Sharing out the kinetic energy in H₅⁴⁺ as a piece of the face-centred cubic lattice

Nuclei 1–5, each of charge 1, are fixed at (0,0,1), (1,0,0), (1,0,2), (1,2,2) and (2,1,2), in units of 2/√2. An electron in ℝ³, at distances r₁, …, r₅ from them, has H = −½Δ − 1/r₁ − … − 1/r₅ in atomic units. How well do fragments of fewer than 5 nuclei bound its ground energy E from below?

Bounds are rounded outwards (lower ones down, upper ones up). Gaps, and the percentages of them closed, come from the printed bounds.

The point group C₂ makes the sites within {1,5} and {2,4} equivalent. The distances are
site | to 1 | to 2 | to 3 | to 4 | to 5
1 | 0 | 2 | 2 | 3.46 | 3.46
2 | 2 | 0 | 2.83 | 4 | 3.46
3 | 2 | 2.83 | 0 | 2.83 | 2

If H is an average of Hamiltonians with charges on fewer sites, E is at least the average of their ground energies, since H's ground state is a trial state for each of these fragments. If each fragment's weight is shared among its images under C₂, it's enough to match the total charges 2 on {1,5}, 2 on {2,4} and 1 on {3}. Single atoms do best with charge 5 each and the weights 2/5, 2/5 and 1/5, which gives E ≥ −12.5. For more sites, a search with linear programs picks weights, and charges in steps of 0.5. Beyond pairs it skips some sets of sites, favouring the most spread out. Pairs are certified in spheroidal coordinates, larger fragments by Birman–Schwinger.

With nearest-neighbour pairs:
−½Δ − 2/r₁ − 3/r₂ (sites 2 apart) ≥ −5.510, weight 2/3
−½Δ − 2/r₁ − 3/r₃ (sites 2 apart) ≥ −5.510, weight 1/3
The charges add up: (2/3)(2) + (1/3)(2) = 2 on {1,5}; (2/3)(3) = 2 on {2,4}; (1/3)(3) = 1 on {3}. So E ≥ −(2/3)(5.510) − (1/3)(5.510) ≥ −5.510.

With all pairs:
−½Δ − 2.5/r₁ − 2.5/r₅ (sites 3.46 apart) ≥ −3.857, weight 2/5
−½Δ − 2.5/r₂ − 2.5/r₃ (sites 2.83 apart) ≥ −4.042, weight 2/5
−½Δ − 2.5/r₂ − 2.5/r₄ (sites 4 apart) ≥ −3.754, weight 1/5
The charges add up: (2/5)(5) = 2 on {1,5}; (2/5)(2.5) + (1/5)(5) = 2 on {2,4}; (2/5)(2.5) = 1 on {3}. So E ≥ −(2/5)(3.857) − (2/5)(4.042) − (1/5)(3.754) ≥ −3.911.

With triples:
−½Δ − 1.5/r₁ − 1.5/r₂ − 1.5/r₅ (sites 2, 3.46, 3.46 apart) ≥ −2.502, weight 2/15
−½Δ − 2/r₁ − 2/r₂ − 2/r₅ ≥ −3.784, weight 1/5
−½Δ − 2/r₁ − 1.5/r₃ − 2/r₅ (sites 2, 3.46, 2 apart) ≥ −3.500, weight 1/5
−½Δ − 1.5/r₂ − 1.5/r₃ − 1.5/r₄ (sites 2.83, 4, 2.83 apart) ≥ −2.268, weight 7/15
The charges add up: (2/15)(3) + (1/5)(4) + (1/5)(4) = 2 on {1,5}; (2/15)(1.5) + (1/5)(2) + (7/15)(3) = 2 on {2,4}; (1/5)(1.5) + (7/15)(1.5) = 1 on {3}. So E ≥ −(2/15)(2.502) − (1/5)(3.784) − (1/5)(3.500) − (7/15)(2.268) ≥ −2.849.

With quadruples:
−½Δ − 1/r₁ − 1/r₂ − 1/r₃ − 1.5/r₄ (sites 2, 2, 3.46, 2.83, 4, 2.83 apart) ≥ −2.147, weight 2/5
−½Δ − 1/r₁ − 1/r₂ − 1/r₃ − 1/r₅ (sites 2, 2, 3.46, 2.83, 3.46, 2 apart) ≥ −1.998, weight 1/5
−½Δ − 1.5/r₁ − 1.5/r₂ − 1.5/r₃ − 1.5/r₅ ≥ −3.379, weight 4/15
−½Δ − 1.5/r₁ − 1.5/r₂ − 1.5/r₄ − 1.5/r₅ (sites 2, 3.46, 3.46, 4, 3.46, 2 apart) ≥ −2.983, weight 2/15
The charges add up: (2/5)(1) + (1/5)(2) + (4/15)(3) + (2/15)(3) = 2 on {1,5}; (2/5)(2.5) + (1/5)(1) + (4/15)(1.5) + (2/15)(3) = 2 on {2,4}; (2/5)(1) + (1/5)(1) + (4/15)(1.5) = 1 on {3}. So E ≥ −(2/5)(2.147) − (1/5)(1.998) − (4/15)(3.379) − (2/15)(2.983) ≥ −2.558.

All 5 nuclei together, with 11 Sturmian shells each, give −2.3780 ≤ E ≤ −2.3715 in 2.0 s. Gaps are measured from −2.3715.
fragments | site sets tried | lower | gap/(−E) | previous gap closed | added time
atoms | 3 | −12.5 | 427% | – | –
nearest-neighbour pairs | 2 | −5.510 | 132% | 69% | 0.1 s
all pairs | 6 | −3.911 | 65% | 51% | 0.1 s
triples | 5 | −2.849 | 20% | 69% | 23 s
quadruples | 3 | −2.558 | 7.9% | 61% | 20 s

By weight, the chosen pairs are 3.32 apart, against 2.80 over all 10 pairs. Searching again without one pair and its equivalents takes −3.911 to −4.085 for {2,3}, −4.029 for {1,5} and −3.931 for {2,4}. The pair bound lets each fragment choose its own state, with these uncertified moments:
state | ⟨−½Δ⟩ | ⟨1/r⟩ at 1,5 | ⟨1/r⟩ at 2,4 | ⟨1/r⟩ at 3
{1,5}, charges 2.5, 2.5 | 3.07 | 1.39 | – | –
{2,3}, charges 2.5, 2.5 | 2.98 | – | 1.40 | 1.40
{2,4}, charges 2.5, 2.5 | 3.10 | – | 1.37 | –
all 5 | 0.58 | 0.611 | 0.450 | 0.831
On average they pay 3.04 of kinetic energy for 6.95 of attraction, where the real state pays 0.58 for 3.0.

The nuclei repel by at least 3.823, so the −3.911 from all pairs, unlike the atoms' bound, puts this geometry above −0.5, the energy of hydrogen and 4 distant bare nuclei.